Weighted clusters for the spin-1/2 Heisenberg model on a bond-depleted body-centred cubic lattice, J = (−1, −0.3, 1)

Spins 1/2 sit on an infinite body-centred cubic lattice with 1/4 of its bonds removed. Its 3D cell has six sites (A1 to A3, B1 to B3), and B2(0,0,−1) is B2 shifted by (0,0,−1) cells. Each cell's 18 bonds form three symmetry classes:
class 1, J₁ = −1: A1–B1, A1–B2, A2–B1, A2–B3, A3–B2(0,0,−1), A3–B3 (making chains)
class 2, J₂ = −0.3: A1–B1(−1,0,0), A1–B2(0,−1,0), A2–B1(−1,0,0), A2–B3(1,1,0), A3–B2(0,−1,−1), A3–B3(1,1,0) (making chains)
class 3, J₃ = 1: A1–B3, A1–B3(0,0,1), A2–B2, A2–B2(0,0,−1), A3–B1, A3–B1(0,0,−1) (making chains)
H = Σ J Sᵢ·Sⱼ counts each bond once, with ħ = 1. Bound the ground-state energy per site, e.

Bounds are rounded outwards (lower ones down, upper ones up). Unless stated otherwise, gaps and percentages come from the printed numbers.

Let c₁, c₂, c₃ be the means of ⟨S·S⟩ over each class. Then e = −c₁ − 0.3 c₂ + c₃. Adding angular momenta shows −c₁ ≥ −1/4 on a bond, −c₂ ≥ −1/4 on a bond and 2c₃ ≥ −1 on a two-arm star (A1, B3, B3(0,0,1)). Multiplying by 1, 0.3 and 0.5 and summing gives e ≥ −0.8250.

Any state bounds e from above. These repeat a unit along the given cell vectors, perhaps with commuting or disjoint gates on top, so that interval arithmetic can evaluate them on the infinite lattice.
optimized unit | repeated by | e ≤
six unentangled spins | (1,0,0) (0,1,0) (0,0,1) | −0.4125 + 10⁻⁶
six spins with 18 commuting gates exp(−iθSᶻSᶻ), one a bond, in local axes | (1,0,0) (0,1,0) (0,0,1) | −0.5128
one 16-site and one 8-site cluster | (1,2,0) (1,1,−2) (1,0,0) | −0.5120
one 16-site and one 8-site cluster joined by two 4-site and one 3-site gate | (2,3,−1) (1,0,0) (0,1,1) | −0.5254

For Anderson's cluster bound, spread one cell's total couplings, −6 for c₁, −1.8 for c₂ and 6 for c₃, over the matching terms in a cluster, to make an operator W. Averaged over its symmetry copies, ⟨W⟩ = 6e in the ground state, so e ≥ λ/6 for its lowest eigenvalue λ. The weights can be tuned, and other terms added with weights that cancel over equivalent places, since neither changes that average. These are five of 46 clusters tried with tuned weights, each the best trade-off of bound and simplicity in its size range, except V, picked as a weaker contrast:
I, B1 with four of its six neighbours and one further site: B1, A1, A2, B1(−1,0,0), A3, A3(0,0,1)
II, B1 with four of its six neighbours and three further sites: B1, A1, A2, B1(−1,0,0), A3, A3(0,0,1), B2, B3
III, a square with seven of its 14 neighbours: A1, B2, A2, B3, B1, A3, A3(0,0,1), B2(0,−1,0), B3(1,1,0), B2(0,0,−1), B3(0,0,1)
IV, a square with nine of its 14 neighbours: A1, B2, A2, B3, B1, A3, A3(0,0,1), B2(0,−1,0), B3(1,1,0), B2(0,0,−1), B3(0,0,1), A1(0,0,−1), A2(0,0,1)
V, a square with eight of its 14 neighbours and one further site: A1, B1, A2, B1(−1,0,0), A1(−1,0,0), A2(−1,0,0), B1(−2,0,0), B2, B3, A3, A3(0,0,1), B2(0,−1,0), B3(1,1,0)

The table has certified lower bounds on e, with the number of free weights in brackets. The gap is from a row's best bound to the best trial state's energy, relative to that energy's magnitude, 0.5254.
cluster | sites | bonds by class | equal weights | tuned weights | added pair terms | added four-site terms | gap | seconds
I | 6 | 2+2+2 | −0.7708 | none free | −0.6554 (1) | none free | 25% | <0.1
II | 8 | 6+2+4 | −0.7330 | −0.6592 (3) | −0.6544 (4) | −0.6475 (10) | 23% | 0.1
III | 11 | 8+4+6 | −0.6261 | −0.6220 (6) | −0.6126 (11) | −0.6086 (73) | 16% | 3
IV | 13 | 10+4+8 | −0.6374 | −0.6091 (8) | −0.6016 (19) | not run | 15% | 1
V | 13 | 8+8+4 | −0.7666 | −0.6452 (7) | −0.6392 (13) | not run | 22% | 3
On IV, tuned weights close 25% of the gap from −0.6374 and added pair terms 6.7%. The 11 sites of III beat the 13 of V by 0.0306.

Number the sites of IV from 1 to 13. Each row's terms share its weight evenly.
for | terms | equal weight | mean in a ground state of that W | tuned weight
c₁ | 1–2, 3–4 | −1.2 | 0.137 | −1.6
c₁ | 1–5, 3–5 | −1.2 | 0.093 | −2.26
c₁ | 2–7, 4–6 | −1.2 | 0.085 | −0.98
c₁ | 6–10, 7–11 | −1.2 | 0.093 | −0.9
c₁ | 10–12, 11–13 | −1.2 | 0.152 | −0.26
c₂ | 1–8, 3–9 | −0.9 | 0.079 | −1.05
c₂ | 6–9, 7–8 | −0.9 | 0.171 | −0.75
c₃ | 1–4, 2–3 | 1.5 | −0.268 | 2.28
c₃ | 1–11, 3–10 | 1.5 | −0.596 | 1.42
c₃ | 2–13, 4–12 | 1.5 | −0.615 | 0.9
c₃ | 5–6, 5–7 | 1.5 | −0.472 | 1.4
Equal weights let c₃ be −0.615 on 2–13 but −0.268 on the equivalent 1–4. Tuning gives these two terms the weights 0.45 and 1.1, and both means become −0.457 in a mixture of the tuned W's lowest states. For total Sᶻ = 1/2, 3/2, 5/2, 7/2, 9/2, W's lowest levels are −3.6545, −3.6545, −3.5219, −3.3288, −2.4566, and no other sector goes below the least of them. With these rounded weights, interval Cholesky factorization proves W ≥ −3.6546, so e ≥ −0.6091.

That optimum still tells apart operators that the lattice makes equivalent. Added terms equalize the sets (a), (b) and (c) in turn, each the best of up to four tried, using four of the eleven further free weights.
set | added terms | mean just before its turn | weight
(a) | S·S on 5–8, 5–9 | −0.061 | 0.52
(a) | S·S on 8–11, 9–10 | −0.145 | −0.52
(b) | S·S on 1–3 | −0.098 | 0.1
(b) | S·S on 1–7, 3–6 | −0.100 | 0.33
(b) | S·S on 6–12, 7–13 | −0.154 | −0.43
(c) | S·S on 1–9, 3–8 | −0.158 | 0.13
(c) | S·S on 8–13, 9–12 | −0.237 | −0.13
The eleven earlier weights are now −1.85, −2.37, −1.55, −0.23, 0, −1.73, −0.07, 2.54, 1.68, 0.9, 0.88. With this rounding, W ≥ −3.6128, so e ≥ −0.6022, a gain of 0.0069. With unrounded weights, the three steps bring 60%, 28% and 12% of the gain. The table's −0.6016 comes from a separate certificate, with all 19 free weights tuned to seven decimals.

The best lower bound is the table's entry for IV with added pair terms, whose certificate isn't printed. So −0.6016 ≤ e ≤ −0.5254, which is 0.1129 to 0.1891 below the unentangled state's −0.4125. Diagonalizing 18 sites with periods (1,1,−1) (1,0,1) (0,1,1) gives an uncertified −0.5797.
uncertified mean | optimum of cluster IV | best trial state | difference × coefficient in e
c₁ | 0.1146 | 0.1003 | 0.0143
c₂ | 0.1141 | 0.0757 | 0.0115
c₃ | −0.4527 | −0.4025 | 0.0502
The last column adds up to 0.0760, which differs from cluster IV's gap of 0.0762 owing to rounding.

Retuning cluster IV, without added terms, at other values of J₃ gives these bounds, beside its uncertified means:
J₃ | e ≥ | c₁ | c₂ | c₃
0.25 | −0.3009 | 0.18 | 0.18 | −0.25
0.5 | −0.3892 | 0.14 | 0.15 | −0.41
0.75 | −0.4964 | 0.12 | 0.13 | −0.44
1.25 | −0.7244 | 0.11 | 0.12 | −0.47
1.5 | −0.8415 | 0.10 | 0.11 | −0.47
2 | −1.0788 | 0.09 | 0.10 | −0.48
Used as a trial state at another J₃, the original ground state has energy e + (c₃)(J₃ − 1), which can't be below that row's bound. Since e ≤ −0.5254, J₃ = 2 gives c₃ ≥ (−1.0788 + 0.5254)/1 ≥ −0.554 and J₃ = 0.25 gives c₃ ≤ (−0.3009 + 0.5254)/(−0.75) ≤ −0.299.